Weighted clusters for the spin-1 bilinear-biquadratic model on the star lattice with the short diagonals of its dodecagons, J = (1, 1, 1), b = 0.2

Spins 1 sit on the infinite star lattice with the short diagonals of its dodecagons. Its 2D cell has six sites (A1 to A6), and A6(0,−1) is A6 shifted by (0,−1) cells. Each cell's 21 bonds form three symmetry classes:
class 1, J₁ = 1: A1–A2, A1–A4, A2–A4, A3–A5, A3–A6, A5–A6 (making triangles)
class 2, J₂ = 1: A1–A6(0,−1), A2–A5(−1,0), A3–A4 (making dimers)
class 3, J₃ = 1: A1–A3, A1–A3(0,−1), A1–A5(−1,0), A1–A5(0,−1), A2–A3, A2–A3(−1,0), A2–A6(−1,0), A2–A6(0,−1), A4–A5, A4–A5(−1,0), A4–A6, A4–A6(0,−1) (short diagonals, making a connected net)
H = Σ J [Sᵢ·Sⱼ + b (Sᵢ·Sⱼ)²] counts each bond once, with b = 0.2 and ħ = 1. Bound the ground-state energy per site, e.

Bounds are rounded outwards (lower ones down, upper ones up). Gaps and percentages come from the printed numbers.

Let c₁, c₂, c₃ be the means of ⟨S·S⟩ over each class and q₁, q₂, q₃ those of ⟨(S·S)²⟩ over each class. Then e = c₁ + 0.5 c₂ + 2c₃ + 0.2 q₁ + 0.1 q₂ + 0.4 q₃. One bond has S·S = −2, −1, 1 at total spin 0, 1, 2, with levels −1.2, −0.8, 1.2. Term by term, e ≥ −(7/2) × 1.2 = −4.2000.

Any state bounds e from above. These repeat a unit along the given cell vectors, perhaps with commuting or disjoint gates on top, so that interval arithmetic can evaluate them on the infinite lattice.
optimized unit | repeated by | e ≤
24 unentangled spins | (2,−4) (1,0) | −0.4232
one 10-site, one 8-site and one 6-site cluster | (2,−4) (1,0) | −0.6299
one 10-site, one 8-site and one 6-site cluster joined by seven 3-site and one 2-site gate | (2,−4) (1,0) | −0.7052

For Anderson's cluster bound, spread one cell's total couplings, 6 for c₁, 3 for c₂, 12 for c₃, 1.2 for q₁, 0.6 for q₂ and 2.4 for q₃, over the matching terms in a cluster, to make an operator W. Averaged over its symmetry copies, ⟨W⟩ = 6e in the ground state, so e ≥ λ/6 for its lowest eigenvalue λ. The weights can be tuned, and other terms added with weights that cancel over equivalent places, since neither changes that average. These are six of 43 clusters tried with tuned weights, each the best trade-off of bound and simplicity in its size range, except III, picked as a weaker contrast:
I, A1 with three of its seven neighbours: A1, A6(0,−1), A2, A4
II, a triangle with two of its nine neighbours: A1, A3, A4, A2, A2(1,0)
III, a class-2 bond with four of its eight neighbours: A1, A6(0,−1), A2, A4, A3(0,−1), A5(0,−1)
IV, a triangle with four of its nine neighbours: A1, A3, A4, A2, A6(0,−1), A5(−1,0), A5
V, A1 with its seven neighbours: A1, A6(0,−1), A2, A4, A3, A5(−1,0), A3(0,−1), A5(0,−1)
VI, A1 with five of its seven neighbours and four further sites: A1, A6(0,−1), A2, A4, A3, A5(−1,0), A5, A3(−1,0), A6, A6(−1,0)

The table has certified lower bounds on e, with the number of free weights in brackets. The gap is from a row's best bound to the best trial state's energy, relative to 1.6385, that state's depth below the infinite-temperature energy 14/15.
cluster | sites | bonds by class | equal weights | tuned weights | added pair terms | added four-site terms | gap | seconds
I | 4 | 3+1+2 | −1.6906 | −1.5831 (2) | none free | none free | 54% | <0.1
II | 5 | 3+1+3 | −1.4493 | −1.3438 (8) | none free | −1.3438 (9) | 39% | 0.2
III | 6 | 6+1+4 | −1.5844 | −1.4204 (2) | none free | none free | 44% | 0.6
IV | 7 | 4+3+7 | −1.3843 | −1.1336 (22) | −1.1315 (26) | −1.1273 (61) | 26% | 3
V | 8 | 6+3+8 | −1.3103 | −1.0154 (14) | −1.0105 (16) | −1.0025 (39) | 18% | 5
VI | 10 | 9+3+10 | −1.2158 | −0.9763 (18) | −0.9736 (28) | not run | 16% | 52
On VI, tuned weights close 47% of the gap from −1.2158 and added pair terms 0.53%. The 5 sites of II beat the 6 of III by 0.0766.

Number the sites of II from 1 to 5. Each row's terms share its weight evenly.
for | terms | equal weight | mean in a ground state of that W | tuned weight
c₁ | 1–3 | 2 | −1.286 | 1.769
c₁ | 1–4 | 2 | 0.590 | 2.462
c₁ | 3–4 | 2 | −1.286 | 1.769
c₂ | 2–3 | 3 | 0.351 | 3
c₃ | 1–2 | 4 | −0.981 | 4.056
c₃ | 2–4 | 4 | −0.981 | 4.056
c₃ | 2–5 | 4 | −1.349 | 3.888
q₁ | 1–3 | 0.4 | 1.963 | 0.669
q₁ | 1–4 | 0.4 | 1.410 | −0.137
q₁ | 3–4 | 0.4 | 1.963 | 0.668
q₂ | 2–3 | 0.6 | 1.283 | 0.6
q₃ | 1–2 | 0.8 | 1.711 | 0.168
q₃ | 2–4 | 0.8 | 1.711 | 0.168
q₃ | 2–5 | 0.8 | 2.277 | 2.064
Equal weights let c₁ be −1.286 on 3–4 but 0.590 on the equivalent 1–4. Tuning gives these two terms the weights 1.8 and 2.5, and both means become −0.029 in a mixture of the tuned W's lowest states. For total Sᶻ = 0, 1, 2, 3, 4, W's lowest levels are −8.0632, −8.0632, −8.0632, −5.3342, 6.3572, and no other sector goes below the least of them. With these rounded weights, interval Cholesky factorization proves W ≥ −8.0632, so e ≥ −1.3439. The table's −1.3438 comes from a separate certificate, with the weights tuned to seven decimals.

The best lower bound is the table's entry for VI with added pair terms, whose certificate isn't printed. So −0.9736 ≤ e ≤ −0.7052, which is 0.2820 to 0.5504 below the unentangled state's −0.4232.
uncertified mean | optimum of cluster VI | best trial state | difference × coefficient in e
c₁ | 0.0922 | 0.1562 | 0.0640
c₂ | −0.6067 | −0.7440 | −0.0687
c₃ | −0.9286 | −0.7958 | 0.2656
q₁ | 1.1552 | 1.1792 | 0.0048
q₂ | 1.5646 | 1.6847 | 0.0120
q₃ | 1.7684 | 1.7446 | −0.0095
The last column adds up to 0.2682, which differs from cluster VI's gap of 0.2684 owing to rounding.

Retuning cluster V, without added terms, at other values of b gives these bounds, beside some of its uncertified means:
b | e ≥ | q₁ | q₂ | q₃
−0.4 | −4.7718 | 1.36 | 2.11 | 2.29
−0.2 | −3.4098 | 1.19 | 1.97 | 2.21
0 | −2.1523 | 1.11 | 1.73 | 2.00
0.4 | 0.0245 | 1.19 | 1.42 | 1.55
0.6 | 0.9854 | 1.23 | 1.34 | 1.36
1 | 2.7307 | 1.26 | 1.22 | 1.16
Used as a trial state at another b, the original ground state has energy e + (q₁ + 0.5 q₂ + 2q₃)(b − 0.2), which can't be below that row's bound. Since e ≤ −0.7052, b = 1 gives q₁ + 0.5 q₂ + 2q₃ ≥ (2.7307 + 0.7052)/0.8 ≥ 4.294 and b = −0.2 gives q₁ + 0.5 q₂ + 2q₃ ≤ (−3.4098 + 0.7052)/(−0.4) ≤ 6.762.